A donor in a prolate valley

The masses along x, y and z are 1, 1 and 20. In effective atomic units H = ½p_x² + ½p_y² + 0.025p_z² − 1/r. Enclose E, the second level with L_z = m = 0 and odd parity under z → −z, in the 3D continuum.

Bounds are rounded outwards (lower ones down, upper ones up). Gaps and percentages come from the printed numbers.

Lowering every inverse mass to 0.05 leaves a Coulomb level with n = 3, so E ≥ −1/(2·0.05·3²) ≥ −1.1112.

To prove E ≥ ε, show that H − ε has at most one negative eigenvalue. For a share t of the kinetic energy, write H − ε = [t(p² + λ²)/2 − 1/r] + W. The bracket is diagonal in the Sturmians, which are Coulomb functions with the common exponent λ and ⟨1/r⟩ = 1. Its entries are tλn − 1, with n = radial nodes + ℓ + 1, so only the first few are negative. W is a sum of squares ‖Xψ‖². Projecting each Xψ on a few Sturmians can only lower it, and leaves a finite matrix (Bazley–Fox).

Take t = 0.05, λ = 4.3 and ε = −0.4623, so that W = 0.475(p_x² + p_y²) + 0.00005. Drop the last term, which is positive. Let c₁ to c₁₂ be ψ's coefficients on (nℓ) = 2p, 3p, 4p, 4f, 5p, 5f, 6p, 6f, 6h, 7p, 7f, 7h. The bracket is nonnegative on all others, and on these it gives
  −0.57c₁² − 0.355c₂² − 0.14c₃² − 0.14c₄² + 0.075c₅² + 0.075c₆² + 0.29c₇² + 0.29c₈² + 0.29c₉² + 0.505c₁₀² + 0.505c₁₁² + 0.505c₁₂².
Projected on n ≤ 6, the term in p_x² + p_y² adds
  1.621(c₁ + (12/25)c₂ − (2√10/125)c₃ + 0.9107c₄ − (√5/25)c₅ + (9√5/50)c₆ − (3√35/125)c₇ + (9√10/125)c₈ − (√14/50)c₁₀ + (3√3/50)c₁₁)²
  + 1.961(c₂ + (7√10/40)c₃ − (√10/40)c₄ − (√5/12)c₅ + (3√5/8)c₆ − (√35/20)c₇ + (3√10/20)c₈ − (√14/24)c₁₀ + (√3/8)c₁₁)²
  + 2.145(c₃ − (1/7)c₄ + (√2/3)c₅ − (√2/14)c₆ − (√14/7)c₇ + (6/7)c₈ − (√35/21)c₁₀ + (√30/14)c₁₁)²
  + 2.546(c₄ + (5√2/24)c₆ − (1/6)c₈ + (√35/6)c₉ − (√30/72)c₁₁ + (√105/36)c₁₂)²
  + 1.906(c₅ − (3/14)c₆ − (√70/14)c₁₀ + (3√15/14)c₁₁)²
  + 2.432(c₆ − (√15/15)c₁₁ + (√210/15)c₁₂)².
The sum has the diagonal 1.05, 1.98, 2.61, 3.81, 2.54, 4.48, 1.11, 2.46, 2.77, 1.41, 2.43, 2.98. Eliminating c₁₂ down to c₁ gives the pivots 2.98, 2.29, 0.717, 2.59, 1.96, 0.388, 1.94, 0.553, 1.38, 0.119, 0.024, −0.489. With only one negative pivot, E ≥ −0.4623.

Now every square is projected on n ≤ N + 1 and ℓ ≤ max ℓ + 1. The upper bound is Rayleigh–Ritz's on n ≤ N, with its own λ, and both are checked in interval arithmetic.
N | max ℓ | functions | λ | t | lower | upper | gap/binding | seconds, given λ
3 | 2 | 2 | 5.5 | 0.045 | −0.69 | −0.12 | 2.0 | 0.07
4 | 3 | 4 | 5 | 0.049 | −0.66 | −0.14 | 1.9 | 0.04
6 | 5 | 9 | 5 | 0.035 | −0.46 | −0.212 | 0.89 | 0.05
8 | 7 | 16 | 4 | 0.043 | −0.346 | −0.246 | 0.36 | 0.06
11 | 10 | 30 | 4 | 0.036 | −0.296 | −0.267 | 0.10 | 0.05
15 | 11 | 54 | 4 | 0.035 | −0.2836 | −0.2742 | 0.034 | 0.08
21 | 13 | 98 | 4 | 0.035 | −0.2802 | −0.2768 | 0.012 | 0.07
29 | 16 | 168 | 3 | 0.049 | −0.27902 | −0.27782 | 0.0043 | 0.1
41 | 20 | 310 | 3 | 0.049 | −0.278530 | −0.278360 | 6.1e-4 | 0.3
57 | 25 | 572 | 4 | 0.034 | −0.2784561 | −0.2784470 | 3.3e-5 | 0.8
The binding energy obeys 0.2784470 ≤ −E ≤ 0.2784561, and relative gaps use its lower end. The earlier lower bounds fall short of the best upper one by 299% (heaviest mass) and 66% (the worked projection).

At N = 41 and ε = −0.278530, W = 0.4755(p_x² + p_y²) + 0.0005p_z² + 0.05803. Without the term in p_x² + p_y², the bound is −1.13; without p_z², the bound is −0.2811.

Keeping only the lowest angular momenta, at N = 41 and the same λ, with t searched afresh:
max ℓ | its weight in ψ at N = 57 (uncertified) | lower | upper
1 | 0.6365 | none found | −0.129
3 | 0.2221 | −0.53 | −0.195
5 | 0.0837 | −0.359 | −0.236
7 | 0.0345 | −0.311 | −0.258
9 | 0.0141 | −0.291 | −0.2694

The best Ritz function's moments (uncertified) are ⟨1/r⟩ ≈ 0.557, ⟨x² + y²⟩ ≈ 5.02, ⟨z²⟩ ≈ 2.18, ⟨p_x² + p_y²⟩ ≈ 0.309 and ⟨p_z²⟩ ≈ 4.96.

Other levels, bounded the same way:
sector | level | lower | upper | level − E ≥ | ≤
m = 0, even in z | 1 | −1.05117 | −1.05114 | −0.77273 | −0.77268
m = 1, even in z | 1 | −0.18428 | −0.18427 | 0.09416 | 0.09419
m = 1, odd in z | 1 | −0.13551 | −0.13550 | 0.14293 | 0.14296
m = 0, odd in z | 1 | −0.51265 | −0.51264 | −0.23421 | −0.23418

Varying the mass along z:
mass along z | binding at least | at most
6 | 0.15478 | 0.15480
14 | 0.23646 | 0.23647
20 | 0.27844 | 0.27846
28 | 0.32209 | 0.32225